Casimir inequalities for the spin-(½, 1, 1) Heisenberg diamond chain with bonds between its nodes

Each cell n ∈ ℤ has spins aₙ, bₙ and cₙ of lengths ½, 1 and 1 (ħ = 1), and

H = Σₙ [4 (aₙ·bₙ + aₙ·cₙ + bₙ·aₙ₊₁ + cₙ·aₙ₊₁) + 2 bₙ·cₙ + aₙ·aₙ₊₁].

Bound the ground-state energy per cell, e, in exact rationals by adding angular momenta.

Bounds and percentage ranges are rounded outwards (lower ends down, upper ends up), but a fraction's decimal after ≈ is rounded to the nearest. The gap and percentages come from the printed bounds.

Averaged over n, let x = ⟨aₙ·bₙ + aₙ·cₙ + bₙ·aₙ₊₁ + cₙ·aₙ₊₁⟩/4, y = ⟨bₙ·cₙ⟩ and z = ⟨aₙ·aₙ₊₁⟩, so that e = 16x + 2y + z. A block here is two groups of spins, with one coupling inside each and one between them. The pairs in a group of total length A add up to [A(A + 1) − Σs(s + 1)]/2, and groups of lengths A ≥ B have a scalar product in [−B(A + 1), AB]. A block's lowest level, averaged over its images under the lattice's symmetries, is a linear inequality on the means, and a linear program combines these.

Single bonds give x ≥ −1, y ≥ −2 and z ≥ −3/4, so e ≥ −16 − 4 − 3/4 = −83/4 = −20.75.

Blocks of three spins:
- (a₁ + b₁ + c₁)² ≥ 3/4 (spin ½ or more) puts its three pairs' sum at or above (3/4 − 3/4 − 2×2)/2, so 2x + y ≥ −2 (the last optimum had −4).
- With b₁ + c₁ of length 0, 1 or 2, 4 a₁·(b₁ + c₁) + b₁·c₁ is at least 0 − 2 = −2, −4 − 1 = −5 or −6 + 1 = −5, so 8x + y ≥ −5 (was −10).
- With a₁ + a₂ of length 0 or 1, b₁·(a₁ + a₂) + 2 a₁·a₂ is at least 0 − 3/2 = −3/2 or −2 + 1/2 = −3/2, so x + z ≥ −3/4 (was −7/4).
Then e = (1/6)(2x + y) + (11/6)(8x + y) + (x + z) ≥ −1/3 − 55/6 − 3/4 = −41/4 = −10.25. An optimal point is x = −1/2, y = −1, z = −1/4.

Blocks of four spins:
- With b₁ + c₁ + a₂ of length ½, 3/2 or 5/2, 3 a₁·(b₁ + c₁ + a₂) + b₁·c₁ + b₁·a₂ + c₁·a₂ is at least −9/4 − 2 = −17/4, −15/4 − 1/2 = −17/4 or −21/4 + 2 = −13/4, so 8x + y + 3z ≥ −17/4 (was −23/4).
Then e = (5/3)(8x + y) + (1/3)(8x + y + 3z) ≥ −25/3 − 17/12 = −39/4 = −9.75. An optimal point is x = −2/3, y = 1/3, z = 1/4. Such blocks of five or six gain nothing in x, y and z alone.

Bring in the uncoupled p = ⟨bₙ·cₙ₊₁ + cₙ·bₙ₊₁⟩/2 and q = ⟨bₙ·bₙ₊₁ + cₙ·cₙ₊₁⟩/2, which must cancel in the end:
- With b₁ + c₁ + b₂ + c₂ of length 0, 1, 2, 3 or 4, 6 a₂·(b₁ + c₁ + b₂ + c₂) + b₁·c₁ + b₁·b₂ + b₁·c₂ + c₁·b₂ + c₁·c₂ + b₂·c₂ is at least −4, −9, −10, −10 or −9, so 12x + y + p + q ≥ −5.
- With b₁ + c₁ + b₂ + c₂ of length 0, 1, 2, 3 or 4, 8 a₂·(b₁ + c₁ + b₂ + c₂) + b₁·c₁ + b₁·b₂ + b₁·c₂ + c₁·b₂ + c₁·c₂ + b₂·c₂ is at least −4, −11, −13, −14 or −14, so 16x + y + p + q ≥ −7.
- With b₁ + c₁ and b₂ + c₂ of lengths (0, 0), (0, 1), (0, 2), (1, 0), (1, 1), (1, 2), (2, 0), (2, 1) or (2, 2), −3 (b₁ + c₁)·(b₂ + c₂) + b₁·c₁ + 3 b₂·c₂ is at least −8, −5, 1, −7, −7, −4, −5, −8 or −8, so 2y − 3p − 3q ≥ −4.
Then e = (1/3)(8x + y + 3z) + (2/3)(12x + y + p + q) + (1/3)(16x + y + p + q) + (1/3)(2y − 3p − 3q) ≥ −17/12 − 10/3 − 7/3 − 4/3 = −101/12 ≈ −8.4167. An optimal point is x = −1/2, y = −1/5, z = −1/60, p = 1/5, q = 1.

Bring in the uncoupled r = ⟨aₙ·bₙ₊₁ + aₙ·cₙ₊₁ + bₙ·aₙ₊₂ + cₙ·aₙ₊₂⟩/4, which must cancel in the end:
- With a₁ + b₁ + c₁ + b₂ + c₂ of length ½, 3/2, 5/2, 7/2 or 9/2, 7 a₂·(a₁ + b₁ + c₁ + b₂ + c₂) + a₁·b₁ + a₁·c₁ + a₁·b₂ + a₁·c₂ + b₁·c₁ + b₁·b₂ + b₁·c₂ + c₁·b₂ + c₁·c₂ + b₂·c₂ is at least −37/4, −45/4, −49/4, −49/4 or −45/4, so 30x + 2y + 7z + 2p + 2q + 2r ≥ −49/4.
- With a₁ + b₁ + c₁ and b₂ + c₂ of lengths (½, 0), (½, 1), (½, 2), (3/2, 0), (3/2, 1), (3/2, 2), (5/2, 0), (5/2, 1) or (5/2, 2), −2 (b₂ + c₂)·(a₁ + b₁ + c₁) + 2 (a₁·b₁ + a₁·c₁ + b₁·c₁) + b₂·c₂ is at least −6, −6, −5, −3, −5, −6, 2, −2 or −5, so 4x + 3y − 4p − 4q − 4r ≥ −6.
Then e = (1/7)(30x + 2y + 7z + 2p + 2q + 2r) + (26/35)(12x + y + p + q) + (11/70)(16x + y + p + q) + (1/14)(4x + 3y − 4p − 4q − 4r) + (3/10)(2y − 3p − 3q) ≥ −7/4 − 26/7 − 11/10 − 3/7 − 6/5 = −1147/140 ≈ −8.1929. An optimal point is x = −1/2, y = −1/5, z = 29/140, p = 1, q = 1/5, r = −7/20.

All two-group blocks of up to six among seven consecutive spins (ordered a₁, b₁, c₁, a₂, …), with 9 unknowns, stay at −1147/140. The uncoupled p, q and r were picked with hindsight, by trying subsets of the means in this program's certificate.

From above, take products of blocks in which two groups at full length are coupled to their least total spin. The projection theorem gives the moments, and a bond between blocks has their product. Periods of 1, 2 and 3 cells were searched.
- Single spins, repeated every cell: point a₁ up and b₁, c₁ down. Then x = −1/2, y = 1 and z = 1/4, so e ≤ −23/4 = −5.75.
- Pairs, repeated every two cells: couple b₁ with a₁ to total spin ½, pointing up, so that ⟨a₁·b₁⟩ = −1, ⟨bᶻ₁⟩ = 2/3 and ⟨aᶻ₁⟩ = −1/6; likewise c₁ with a₂, pointing down; couple b₂ with c₂ to a singlet, so that ⟨b₂·c₂⟩ = −2. Then x = (−2×1 + 4×0 + 2×1/9)/8 = −2/9, y = (−4/9 − 2)/2 = −11/9 and z = −1/36, so e ≤ −217/36 ≈ −6.0278.
- Up to four spins, repeated every two cells: couple b₁ with c₁ to a singlet, so that ⟨b₁·c₁⟩ = −2; couple b₂ + c₂ (spin 2) with a₂ + a₃ (spin 1) to total spin 1, pointing up, so that, for example, ⟨a₂·b₂⟩ = −3/4, ⟨bᶻ₂⟩ = 3/4 and ⟨aᶻ₂⟩ = −1/4. Then x = (4×0 − 4×3/4)/8 = −3/8, y = (−2 + 1)/2 = −1/2 and z = (1/16 + 1/4)/2 = 5/32, so e ≤ −219/32 ≈ −6.8438.

Numerically, weighted clusters of 9 spins certify e ≥ −7.733 (0.5 s for the best cluster tried), and a matrix-product state of bond dimension 32 certifies e ≤ −7.692 (0.8 s). The gap between the rational bounds −1147/140 and −219/32 is 1.35, about 18% of |e| ≈ 7.692. By the numerical bounds, the rational lower bound's own error is 34 to 38% of that gap.

The matrix-product state has x = −0.61845, y = 1.00000, z = 0.20242, p = 0.95025, q = 0.95025 and r = −0.38402 (uncertified). Its excess over −1147/140 is the sum of each inequality's slack times its multiplier:

inequality | slack | multiplier | product
30x + 2y + 7z + 2p + 2q + 2r ≥ −49/4 | 0.14640 | 1/7 | 0.0209
12x + y + p + q ≥ −5 | 0.47910 | 26/35 | 0.3559
16x + y + p + q ≥ −7 | 0.00530 | 11/70 | 0.0008
4x + 3y − 4p − 4q − 4r ≥ −6 | 0.46028 | 1/14 | 0.0329
2y − 3p − 3q ≥ −4 | 0.29850 | 3/10 | 0.0896

These products, from the rounded means, add up to 0.5001.

With coupling J on the z bonds, e = 16x + 2y + Jz. Keep to coupled pairs. Other blocks then matter too:
- a₂·(a₁ + a₃) ≥ −½×(1 + 1), so z ≥ −1/2.

J | optimal x, y, z | e ≥
0 to 6 | −5/8, 0, 1/4 | −10 + (1/4)J
6 to 16 | −3/16, −5/4, −1/2 | −11/2 − (1/2)J